Lehmann's bounds on four ³B₂ levels of Be₂Li⁹⁺ (isosceles triangle with apex angle 90°, R = 0.5 bohr)

Two electrons move in the continuum around fixed nuclei: Be(1) and Be(2) are each a distance R from Li, at an angle of 90°, where R = 0.5. In atomic units Ĥ = h₁ + h₂ + 1/r₁₂, with h = −∇²/2 − 4/r_Be(1) − 3/r_Li − 4/r_Be(2). Energies omit the nuclear repulsion, 2·12/0.5 + 16/0.707 ≈ 70.63. The point group is C2v, with Be(1) at (0, 0.35, −0.10), Li at (0, 0, 0.26) and Be(2) at (0, −0.35, −0.10). In the sector ³B₂ (transforming like y), the levels are E₀ ≤ E₁ ≤ …, with each multiplet counted once. Enclose the lowest few together.

Energy bounds are rounded outwards (lower ones and ρ down, upper ones up), and certified gaps are rounded up. Heights above E₀ and their percentages come from the printed bounds.

The states of h below −3.07 are counted by the eigenvalues above 1 of its Birman–Schwinger kernel. Expanding that in 1950 Sturmians, with a bound on the rest, shows that eigenvalue number 30 is at most 0.959, so there are only 29: 12×a₁ + 7×b₂ + 7×b₁ + 3×a₂. Gaussian orbitals |i⟩ approximate those, and 5×a₁ + 2×b₂ + a₂ + 2×b₁ more allow for correlation. Bounds on their residuals prove h ≥ Σ eᵢ|i⟩⟨i| − 3.07(1 − P), where P projects on all 39. These are the main ones used below, with their radius about the centre of charge, their mean inverse distance from each kind of centre (which shows where they sit) and their e:

orbital | √⟨r²⟩ | ⟨1/r_Be(1)⟩ | ⟨1/r_Li⟩ | e
1a₁ | 0.412 | 2.76 | 3.00 | −22.448
1b₂ | 0.531 | 3.06 | 1.90 | −16.649
2a₁ | 0.595 | 1.93 | 2.87 | −12.991
2b₂ | 1.0 | 1.28 | 1.29 | −7.124
3b₂ | 1.2 | 1.15 | 0.98 | −6.602
4b₂ | 1.8 | 0.74 | 0.73 | −3.942
5b₂ | 1.9 | 0.71 | 0.70 | −3.896
6b₂ | 1.7 | 0.68 | 0.68 | −3.763

Without repulsion a configuration has its bare energy, the sum of its e. A state with an electron outside P is only known to lie above −22.448 − 3.07 = −25.518, a ceiling on every bound from these orbitals. Bazley's projection restores part of the repulsion: by Cauchy–Schwarz, 1/r₁₂ is at least the operator that is (Q r₁₂ Q)⁻¹ on a set Q of configurations and 0 elsewhere, so that replacement lowers every level.

Alone in Q, a configuration is lifted by 1/⟨r₁₂⟩, which is less than its true ⟨1/r₁₂⟩, while the others stay at their bare energies. The lowest few are:

sector | configuration | bare | ⟨r₁₂⟩ | bare + 1/⟨r₁₂⟩ | ⟨1/r₁₂⟩
³B₂ | 1a₁ 1b₂ | −22.448 − 16.649 = −39.097 | 0.7431 | −37.75 | 1.53
³B₂ | 1b₂ 2a₁ | −16.649 − 12.991 = −29.640 | 0.7754 | −28.35 | 1.49
³B₂ | 1a₁ 2b₂ | −22.448 − 7.124 = −29.572 | 1.024 | −28.60 | 1.16
³B₂ | 1a₁ 3b₂ | −22.448 − 6.602 = −29.050 | 1.224 | −28.23 | 0.976
³B₂ | 1a₁ 4b₂ | −22.448 − 3.942 = −26.390 | 1.725 | −25.81 | 0.707
³B₂ | 1a₁ 5b₂ | −22.448 − 3.896 = −26.344 | 1.795 | −25.79 | 0.680
³B₂ | 1a₁ 6b₂ | −22.448 − 3.763 = −26.211 | 1.697 | −25.62 | 0.677

That projection supplies a ρ ≤ Eₙ. Take the lowest n Ritz functions ψ of K correlated Gaussians, with upper bounds λ and residuals r = (Ĥ − λ)ψ. If their matrix of (Ĥ − x)(Ĥ − ρ) has k negative eigenvalues, then at least k levels lie between x and ρ, so Eₙ₋ₖ > x. That is Lehmann's bound. Even with half its kinetic energy, h is certified to stay above −30. So with T the electrons' kinetic energy and any s > 0, Ĥ + c ≥ (T + s)/2 for c = 60 + s/2. Dividing the product by Ĥ + c gives a weighted bound, in which (ρ + c)μ takes the place of ‖r‖² when x is near λ, for a certified μ ≥ 2⟨r|(T + s)⁻¹|r⟩. For comparison, "one by one" estimates the gap from applying that to single functions from the top down, each taking as its ρ the better of the result for the level above and Bazley's bound on it.

³B₂ has 17·9 (a₁⊗b₂) + 9·4 (b₁⊗a₂) = 189 configurations. With Q made from the lowest orbitals:

orbitals | size of Q | E₀ ≥ | E₁ ≥ | E₂ ≥ | E₃ ≥ | E₄ ≥
2 | 1 | −37.752 | −29.640 | −29.572 | −29.050 | −26.390
3 | 2 | −37.748 | −29.572 | −29.050 | −28.346 | −26.390
6 | 4 | −37.707 | −29.572 | −29.050 | −28.346 | −26.390
9 | 13 | −37.690 | −28.592 | −28.320 | −28.193 | −26.390
13 | 21 | −37.689 | −28.590 | −28.296 | −28.192 | −26.390
29 | 105 | −37.674 | −28.552 | −28.279 | −28.156 | −25.817
34 | 144 | −37.643 | −28.518 | −28.250 | −28.135 | −25.771
39 | 189 | −37.611 | −28.498 | −28.201 | −28.099 | −25.759

Take n = 4, ρ = −25.759, s = 10 and c = 65. In brackets is each Ritz value's gap to its weighted lower bound, with both rounded outwards:

K | λ₀ | λ₁ | λ₂ | λ₃ | seconds
8 | −37.165 (17.670) | −27.477 (23.156) | −26.990 (16.276) | −26.535 (13.304) | 0.6
16 | −37.384 (2.486) | −28.039 (10.356) | −27.745 (10.019) | −27.687 (9.614) | 1.2
32 | −37.530 (0.383) | −28.323 (4.142) | −28.079 (2.983) | −27.971 (2.707) | 2.6
64 | −37.570 (0.074) | −28.446 (0.660) | −28.150 (0.626) | −28.052 (0.623) | 7.8
128 | −37.577 (0.014) | −28.463 (0.131) | −28.162 (0.112) | −28.068 (0.129) | 23
256 | −37.5788 (0.0019) | −28.466 (0.019) | −28.164 (0.017) | −28.071 (0.018) | 86

At K = 256, the certified gaps compare with the estimates from the matrix's diagonal alone:

level | ‖r‖²/(ρ − λ) | unweighted gap | μ(ρ + c)/(ρ − λ) | weighted gap | one by one
E₀ | 10.0/11.8198 ≈ 0.85 | 0.88 | 0.000545·39.241/11.8198 ≈ 0.0018 | 0.0019 | 0.0022
E₁ | 7.67/2.707 ≈ 2.8 | 3.8 | 0.00124·39.241/2.707 ≈ 0.018 | 0.019 | 0.17
E₂ | 9.39/2.405 ≈ 3.9 | 3.3 | 0.000949·39.241/2.405 ≈ 0.015 | 0.017 | 0.46
E₃ | 7.59/2.312 ≈ 3.3 | 3.0 | 0.00102·39.241/2.312 ≈ 0.017 | 0.018 | 0.017

level | leading configurations (uncertified) | best enclosure | height above E₀
E₀ | 1a₁ 1b₂ over 99% | [−37.5807, −37.5788] | —
E₁ | 1a₁ 2b₂ 92% | [−28.485, −28.466] | [9.0938, 9.1147] (±0.11%)
E₂ | 1b₂ 2a₁ 85%, 1a₁ 3b₂ 13% | [−28.181, −28.164] | [9.3978, 9.4167] (±0.10%)
E₃ | 1a₁ 3b₂ 82%, 1b₂ 2a₁ 11% | [−28.089, −28.071] | [9.4898, 9.5097] (±0.10%)